A particle in a polyiamond of 37 triangles

·· ·· ▲A ▼B ▲C ·· ▲D ·· ·· ··
·· ▲E ▼F ▲G ▼H ▲I ▼J ▲K ▼L ··
·· ▼M ▲N ▼O ▲P ▼Q ▲R ▼S ▲T ▼U
▼V ▲W ▼X ▲Y ▼Z ▲a ▼b ▲c ▼d ▲e
·· ▼f ·· ▼g ·· ▼h ·· ▼i ▲j ▼k

These equilateral triangles of side 1 are joined along their common edges. Bound the lowest eigenvalue λ₁ of the continuum −∇² with hard walls. Where is the particle?

Bounds are rounded outwards (lower ones down, upper ones up), and the tabulated levels μ are rounded down. Gaps come from the printed bounds.

The area is 37√3/4, so Faber–Krahn gives λ₁ ≥ 1.134. Along the three lattice directions, chord lengths ℓ are at most (5, 5, 4) in Q, R and b; (5, 4, 4) in H, I, O, P, S, Z and a; (4, 4, 4) in G, J and K. Each chord costs at least π²/ℓ², |∇ψ|² is 2/3 of the three squared derivatives' sum, and no triangle, listed or not, has a smaller Σ1/ℓ² than the first, so λ₁ ≥ (2π²/3)(1/25 + 1/25 + 1/16) ≥ 0.9376.

Crouzeix–Raviart functions are linear on each triangle and match only at edge midpoints. Their lowest level μ obeys μu = 16u − 4s, where s sums u over the other edges of an edge's two triangles. By Collatz–Wielandt, the largest s/u for any positive u on the 44 inner edges bounds μ from below:

edge | u | s | s/u ≤
AB | 11 | 23 + 14 = 37 | 3.364
AF | 23 | 11 + 25 + 49 = 85 | 3.696
BC | 14 | 11 + 39 = 50 | 3.572
CH | 39 | 14 + 62 + 67 = 143 | 3.667
DJ | 30 | 62 + 48 = 110 | 3.667
EF | 25 | 23 + 17 + 49 = 89 | 3.560
EM | 17 | 25 + 36 = 61 | 3.589
FG | 49 | 23 + 25 + 62 + 71 = 181 | 3.694
GH | 62 | 39 + 49 + 71 + 67 = 226 | 3.646
GO | 71 | 49 + 62 + 65 + 84 = 260 | 3.662
HI | 67 | 39 + 62 + 62 + 84 = 247 | 3.687
IJ | 62 | 30 + 67 + 84 + 48 = 229 | 3.694
IQ | 84 | 67 + 62 + 92 + 89 = 310 | 3.691
JK | 48 | 30 + 62 + 29 + 56 = 177 | 3.688
KL | 29 | 48 + 56 = 104 | 3.587
KS | 56 | 48 + 29 + 75 + 53 = 205 | 3.661
MN | 36 | 17 + 65 + 49 = 131 | 3.639
NO | 65 | 71 + 36 + 49 + 84 = 240 | 3.693
NX | 49 | 36 + 65 + 33 + 47 = 181 | 3.694
OP | 84 | 71 + 65 + 92 + 82 = 310 | 3.691
PQ | 92 | 84 + 84 + 82 + 89 = 339 | 3.685
PZ | 82 | 84 + 92 + 61 + 66 = 303 | 3.696
QR | 89 | 84 + 92 + 75 + 78 = 329 | 3.697
RS | 75 | 56 + 89 + 78 + 53 = 276 | 3.680
Rb | 78 | 89 + 75 + 65 + 58 = 287 | 3.680
ST | 53 | 56 + 75 + 25 + 39 = 195 | 3.680
TU | 25 | 53 + 39 = 92 | 3.680
Td | 39 | 53 + 25 + 41 + 24 = 143 | 3.667
VW | 13 | 33 + 13 = 46 | 3.539
WX | 33 | 49 + 13 + 13 + 47 = 122 | 3.697
Wf | 13 | 13 + 33 = 46 | 3.539
XY | 47 | 49 + 33 + 61 + 30 = 173 | 3.681
YZ | 61 | 82 + 47 + 30 + 66 = 225 | 3.689
Yg | 30 | 47 + 61 = 108 | 3.600
Za | 66 | 82 + 61 + 65 + 36 = 244 | 3.697
ab | 65 | 78 + 66 + 36 + 58 = 238 | 3.662
ah | 36 | 66 + 65 = 131 | 3.639
bc | 58 | 78 + 65 + 41 + 30 = 214 | 3.690
cd | 41 | 39 + 58 + 30 + 24 = 151 | 3.683
ci | 30 | 58 + 41 + 10 = 109 | 3.634
de | 24 | 39 + 41 + 8 = 88 | 3.667
ek | 8 | 24 + 5 = 29 | 3.625
ij | 10 | 30 + 5 = 35 | 3.500
jk | 5 | 8 + 10 = 18 | 3.600

So μ ≥ 16 − 4×122/33 = 40/33, from WX and Za. Liu's bound 1/λ₁ ≤ 1/μ + (0.1893h)² allows for what such functions miss on triangles of side h. With h = 1 it gives λ₁ ≥ 1.161. From above, take a continuous piecewise linear ψ with these values on the lattice with h = 1/2, where dots lie on the wall:

             ·   ·   ·       ·
           ·   3   3   ·   ·   ·
         ·   5   8   7   ·   3   ·   ·   ·
       ·   6  11  13  12  10   7   3   ·
     ·   4  11  16  18  17  13   8   ·   ·   ·
       ·   7  14  18  19  17  13   7   2   ·
 ·   ·   ·   8  13  16  16  14  10   5   ·
   ·   1   3   7   9  10  10   8   6   3   ·
     ·   1   ·   3   ·   4   ·   4   3   1   ·
       ·   ·   ·   ·   ·   ·   ·   1   1   ·
         ·       ·       ·       ·   ·   ·

With Σψ² = 5042 and Σψψ′ = 13483 over neighbouring pairs, λ₁ ≤ 32(15126 − 13483)/(15126 + 13483) ≤ 1.838. On finer meshes, the same two methods give:

h | edges | μ | lower | upper | gap/upper | time
1/2 | 199 | 1.4918 | 1.472 | 1.829 | 20% | 10 ms
1/4 | 842 | 1.578 | 1.572 | 1.712 | 8.2% | 20 ms
1/8 | 3460 | 1.614 | 1.612 | 1.670 | 3.5% | 80 ms
1/16 | 14024 | 1.6295 | 1.629 | 1.653 | 1.5% | 1.0 s (also bounding λ₂ to λ₅)

Given λ₂ ≥ 3.19 from the last mesh, Lehmann–Goerisch with 3733 quartic functions narrows this to 1.64075 ≤ λ₁ ≤ 1.64088.

From the largest down, the probabilities in the best trial state, and in brackets those of the Crouzeix–Raviart eigenvector at h = 1 (both uncertified), are Q 11.8% (10.3%), P 11.7% (9.8%), O 9.0% (7.0%), R 8.8% (8.5%), I 6.8% (6.7%), G 6.5% (4.7%), Z 6.1% (6.5%), b 5.1% (5.9%), H 4.6% (4.1%), S 4.2% (4.9%), N 3.8% (3.4%), a 3.2% (4.2%) and the other 25 together 18.4% (24.0%).